Stark shift of peracetic acid at 30 kV/cm

Treat peracetic acid (SMILES CC(=O)OO), with the dihedrals O–C–O–O near 0° and C–O–O–H near 0°, as a rigid rotor with principal axes a, b and c, ignoring nuclear spin and any torsion or inversion (whose tunnelling can average away a component of a real dipole). Its calculated dipole (B3LYP/def2-SVPD) is 2.37 D along the a axis and 0.73 D along the b axis. With no angular momentum about the field, a state is a function of the field's direction n = (x, y, z) in the frame (a, b, c). In GHz, with its rounded rotational constants, a coupling of 0.5034 per D·kV/cm and L = −i n×∇ on the unit sphere,

H = 10.9 L_x² + 4.28 L_y² + 3.13 L_z² − 35.8x − 11y.

Bound its lowest eigenvalue E, and how well 30 kV/cm orients the dipole. All claims are about this model, not about experiment.

Bounds, including derived ones and any figure marked "at least", are rounded outwards (lower ones down, upper ones up), and the field term's minimum is rounded down. Gaps and percentages come from the printed bounds.

The field term alone gives E ≥ −37.4519. To use the kinetic energy, take Barta's bound E ≥ min Hψ/ψ with ψ = exp(k·n). The linear part of this local energy is (7.41k_x − 35.8)x + (14.03k_y − 11)y, when k_z = 0, and the rest is −10.9(n×k)_x² − 4.28(n×k)_y² − 3.13(n×k)_z². Cancelling the linear part, with k ≈ (4.83, 0.784, 0), proves E ≥ −106.7, worse than before. The better choice k = (1.75, 0.4, 0) has

Hψ/ψ ≈ −22.833x − 5.388y − 0.501x² + 4.382xy − 9.586y² − 14.852z².

Add 14.86(x² + y² + z² − 1), which is zero, and complete the squares:

14.36(x + 0.1526y − 0.795)² + 4.94(y − 0.1927)² + 0.0085z² − 24.12.

Done in exact fractions, this gives E ≥ −24.12.

From above, k = (2.14, 0.47, 0) has |⟨n⟩| = coth 2|k| − 1/(2|k|) = 0.7721067, with |k| = 2.191004, and energy (0.7721067/2.191004)(3.705·2.14² + 7.015·0.47² − 35.8·2.14 − 11·0.47). Hence E ≤ −22.294.

For a convergent ladder, keep the spherical harmonics up to J, and within the rest replace the field term by its minimum, about −37.4519. That lowers H and leaves only shell J + 1 coupled; higher shells lie above 3.13(J + 2)(J + 3) − 37.4519. At J = 0 the coupled levels solve E = −35.8²/[3(−30.04 − E)] − 11²/[3(−23.42 − E)], the rest of shell 1 lies at −22.27, and the bound is the least of all these.

J | lower | Ritz (upper) | gap/|E| | time
0 | −42 | 0 | 188% | 5 ms
1 | −31 | −18 | 58% | 5 ms
2 | −23.2 | −21.8 | 6.3% | 5 ms
3 | −22.391 | −22.337 | 0.24% | 7 ms
4 | −22.3700 | −22.3686 | 0.0063% | 6 ms
5 | −22.369552 | −22.369533 | 8.5×10⁻⁵% | 9 ms
6 | −22.369548 | −22.369547 | 4.5×10⁻⁶% | 10 ms

So the exponentials miss E by 7.8% from below and 0.34% from above, and the ladder passes them at J = 2 and J = 3. Second-order perturbation theory, −(35.8²/7.41 + 11²/14.03)/3 = −60.5, is too low by at least 38. Harmonic libration about the field, with quanta 15.31 and 19.06, gives half their sum less 37.4519, or −20.27, too high by at least 2.0. Taken alone, the dipole along a gives [−21.440, −21.439] and the dipole along b gives [−2.5599, −2.5598]; their sum is too low by at least 1.6.

E is concave in the field, and its slope against the relative field is −√(35.8² + 11²)⟨cos⟩, for the angle between dipole and field. At 29.7 and 30.3 kV/cm it is at least −22.08155 and −22.658, against at most −22.36954 midway. So (−22.08155 + 22.36954)/0.01 ≤ √(35.8² + 11²)⟨cos⟩ ≤ (−22.36954 + 22.658)/0.01, and for peracetic acid ⟨cos⟩ lies in [0.7689, 0.7703]. The last Ritz state has ⟨n⟩ = (0.754, 0.168, 0), uncertified, for a dipole along (0.956, 0.294, 0). The next eigenvalue of this H, 7.41 above E without a field, lies in [−0.8054135, −0.8054084] by the last row's matrices, which is 21.5641 to 21.5642 above it.

Gaps and ratios use the printed bounds unless stated. Intermediate decimals and uncertified values are each rounded from full precision, but the libration estimate uses the printed ones. The comparisons with E use the table's best bounds, which are tighter than the worked exponentials'.